Interstitial ordering on the sodalite net, with a hard core, V₅ and V₆

The infinite sodalite net has sites (2,1,0), (1,2,0), (2,0,1), (0,2,1), (1,0,2), (0,1,2), repeated with periods (2,2,2), (2,−2,2) and (−2,2,2), with metric R² = x² + y² + z². Each site has an occupation n = 0 or 1, and H = Σ V nᵢnⱼ, counting each pair once, with couplings labelled by symmetry class. No two particles may form a pair of class 1, 2, 3 or 4. The particles model guest atoms in the tetrahedral holes of a bcc metal, ignoring any lower symmetry of the host.

class | R² | example | pairs per site
1 | 2 | (2,1,0) to (1,2,0) | 2
2 | 4 | (2,−1,0) to (2,1,0) | 1
3 | 6 | (1,2,0) to (2,0,1) | 4
4 | 8 | (2,1,0) to (0,1,2) | 2
5 | 10 | (−2,1,0) to (1,2,0) | 4
6 | 12 | (1,2,0) to (−1,0,2) | 4

Bound the least energy per site E₀ at each filling θ from 0 to close packing, for (V₅, V₆) = (4, 3).

With spatial averages θ = ⟨n⟩ and P = ⟨nᵢnⱼ⟩, the energy per site is E = 4V₅P₅ + 4V₆P₆. An inequality that holds in every state of a small cluster can be averaged over all the cluster's symmetry images. That makes it a linear constraint on these moments in any configuration, periodic or not. Below, a, b, c, … are the values on a cluster's sites, in order, and brackets give the classes of their pairs. Coexisting domains of two structures attain the chord between their points (θ, E). Kanamori's method proves a chord to be E₀ by writing E minus the chord as a sum of nonnegative terms.

For (4, 3), E = 16P₅ + 12P₆. A search of periodic cells suggests these structures, with moments (θ, P₅, P₆):
I: the empty lattice; (0, 0, 0); E = 0
II: particles only at (0,3,−2), (−2,0,−1), (1,−2,0), (3,2,0), (0,1,2), (2,0,5), with periods (4,4,4), (4,−4,4), (−4,4,4) (48-site cell); (1/8, 0, 0); E = 0
III: particles only where 3x + z ≡ 3 mod 8 (12-site cell); (1/6, 1/24, 1/12); E = 5/3

Chord I–II is exact, as E = 16P₅ + 12P₆ ≥ 0.
On the 8-site cluster a (2,0,−1), b (2,−1,0), c (2,1,0), d (1,2,0), e (3,2,0), f (2,0,1), g (1,0,2), k (3,0,2) [ab, ac, ad, ae, af, bc, bf, bg, bk, cd, ce, cf, cg, ck, de, df, dg, ef, ek, fg, fk, gk excluded; ag, ak, bd, be in class 5; dk, eg in 6], the integer N = a+b+c+d+e+f+g+k has ⟨N⟩ = 8θ and ⟨N²⟩ = 8θ + 8P₅ + 4P₆, so (N−1)(N−2) ≥ 0 gives L₁ = 1 − 8θ + 4P₅ + 2P₆ ≥ 0.
On the 24-site cluster a (0,−1,−2), b (−1,0,−2), c (1,0,−2), d (0,1,−2), e (0,−2,−1), f (−2,0,−1), g (2,0,−1), k (0,2,−1), l (−1,−2,0), m (1,−2,0), o (−2,−1,0), p (2,−1,0), r (−2,1,0), s (2,1,0), t (−1,2,0), u (1,2,0), v (0,−2,1), w (−2,0,1), β (2,0,1), γ (0,2,1), ζ (0,−1,2), η (−1,0,2), κ (1,0,2), ξ (0,1,2), add these lines, whose means follow the arrows:
  −3(a + b + c + d + e + f + g + k + l + m + o + p + r + s + t + u + v + w + β + γ + ζ + η + κ + ξ) → −72θ
  ak + av + bg + bw + cf + cβ + de + dγ + eζ + fη + gκ + kξ + lp + lr + mo + ms + ot + pu + ru + st + vξ + wκ + βη + γζ → 24P₅
  ar + as + bm + bu + cl + ct + do + dp + ew + eβ + fv + fγ + gv + gγ + kw + kβ + lκ + mη + oξ + pξ + rζ + sζ + tκ + uη → 24P₆
Over 497 allowed states the least sum is −9, so L₂ = 3 − 24θ + 8P₅ + 8P₆ ≥ 0.
Chord II–III is exact, as E − (40θ − 5) = 2L₁ + L₂ ≥ 0.
On the regular hexagon a (2,1,0), b (1,2,0), c (2,0,1), d (0,2,1), e (1,0,2), f (0,1,2) [all pairs excluded], only one particle fits, so L₃ = 1 − 6θ ≥ 0.
Also 1/6 − θ = (1/6)L₃, so III is close-packed.

So at chemical potential μ the ground state has θ = 1/8 for 0 < μ < 40. A linear program at fixed θ also bounds E₀, starting from the range that the one-site moment leaves each term alone (Fréchet's inequalities). The table gives its bound at the θ of II and III as larger clusters are admitted, and the worst gap there, relative to |E| = 5/3 of III.

θ | 1/8 | 1/6 | gap
each term alone (Fréchet) | 0 | 0 | 100%
plus L on ≤ 6 sites | 0 | 0 | 100%
plus L on ≤ 8 sites | 0 | 4/3 | 20%
plus L on ≤ 24 sites | 0 | 5/3 | 0

The searches whose results were kept took 0.4 s, with candidate clusters and inequalities already listed.